Bottom of the lowest band, from local energies, in a rectangular lattice with plane group p2gg

A particle in the infinite continuum has H = −∇² + V, where

V = −1.5 C₁ + 0.8 C₂
C₁ = cos x cos y
C₂ = sin x sin 2y

The coordinates are the phases bᵢ·r of the cell's reciprocal basis, so ∇² = ∂x² + 1.5∂y², with energies in units of ħ²b₁²/2m. Reciprocal vectors G = (h, j) have integer entries, and |G|² = h² + 1.5j². Bound the least energy E₀, which is measured from V's mean.

Bounds are rounded outwards (lower ones down, upper ones up). Percentages come from the printed numbers.

Term by term V ≥ −(1.5×1 + 0.8×1) = −2.3, and subdividing the cell proves V ≥ v = −1.51. To improve on E₀ ≥ −1.51, write H = (∇ + ∇S)†·(∇ + ∇S) + ε, with S real and periodic. Here ε = V + ∇²S − |∇S|² is the local energy of exp(−S). The first term is nonnegative and annihilates exp(−S), so min ε ≤ E₀ ≤ max ε (Barta).

Build S from C₁ and C₂. Each symmetrized wave C below has −∇²C = tC, so its coefficient in ∇Cᵢ·∇Cⱼ is that in CᵢCⱼ times (tᵢ + tⱼ − t)/2.

wave | t | size at most
C₁ | 2.5 | 1
C₂ | 7 | 1
C₃ = cos 2x | 4 | 1
C₄ = sin 2x sin y | 5.5 | 1
C₅ = cos 2y | 6 | 1
C₆ = cos 2x cos 2y | 10 | 1
C₇ = sin 2x sin 3y | 17.5 | 1
C₈ = cos 4y | 24 | 1
C₉ = cos 2x cos 4y | 28 | 1

C₁² = 1/4 + (1/4) C₃ + (1/4) C₅ + (1/4) C₆, so |∇C₁|² = 5/8 + (1/8) C₃ − (1/8) C₅ − (5/8) C₆
C₁C₂ = (1/4) C₄ + (1/4) C₇, so ∇C₁·∇C₂ = (1/2) C₄ − C₇
C₂² = 1/4 − (1/4) C₃ − (1/4) C₈ + (1/4) C₉, so |∇C₂|² = 7/4 − (5/4) C₃ + (5/4) C₈ − (7/4) C₉

For S = s₁C₁ + s₂C₂, ε has mean −0.625 s₁² − 1.75 s₂², and its terms include C₁ times −1.5 − 2.5 s₁ and C₂ times 0.8 − 7 s₂.

The coefficients −0.6 and 4/35 would make ∇²S cancel V. Tuned for a term-by-term estimate, S = −0.6 C₁ + 0.11 C₂ gives
ε = −0.246175 + 0.03 C₂ − 0.029875 C₃ + 0.066 C₄ + 0.045 C₅ + 0.225 C₆ − 0.132 C₇ − 0.015125 C₈ + 0.021175 C₉.
The waves add up to at most 0.5642 in size, so E₀ ≥ −0.811.

Tuned for the true minimum, S = −0.46 C₁ + 0.11 C₂ gives
ε = −0.153425 − 0.35 C₁ + 0.03 C₂ − 0.011325 C₃ + 0.0506 C₄ + 0.02645 C₅ + 0.13225 C₆ − 0.1012 C₇ − 0.015125 C₈ + 0.021175 C₉.
Subdivision proves −0.443 ≤ ε ≤ 0.36 everywhere.

Since min ε is concave in S, it can be maximized numerically, and then proved by subdivision. The listed waves join S in order of their terms' sizes in the last ε above. The shortfall is measured from the upper end of −0.237828 ≤ E₀ ≤ −0.237827, which Ritz's method and a Schur complement give in 446 fully symmetric functions (the ground state is positive, so it has that symmetry).

waves in S | rounded coefficients of C₁, C₂ | E₀ ≥ | relative shortfall | time
C₁ and C₂ | −0.45, 0.11 | −0.440 | 85% | 11 ms
+ C₆, C₇ | −0.56, 0.11 | −0.322 | 35% | 27 ms
+ C₄, C₅, C₉ | −0.56, 0.099 | −0.283 | 19% | 44 ms
+ C₃, C₈ | −0.57, 0.11 | −0.268 | 13% | 41 ms
+ 9 more from the previous row's ε | −0.58, 0.11 | −0.2416 | 1.6% | 0.1 s
+ 18 more from the previous row's ε | −0.59, 0.11 | −0.23807 | 0.10% | 0.4 s

Add one wave to C₁ and C₂ and optimize again, for six of the seven others. C₄ with a rounded coefficient of 0.023 gives E₀ ≥ −0.423 (removing 8.4% of the shortfall), C₅ with 0.0077 gives −0.412 (14%), C₆ with 0.012 gives −0.404 (18%) and C₇ with −0.0096 gives −0.420 (9.9%). C₈ and C₉ each remove little or nothing.

Second-order perturbation theory gives −1.5²×(1/4)/2.5 − 0.8²×(1/4)/7 ≈ −0.2479, which is provably too low, by about 4.2% of |E₀|.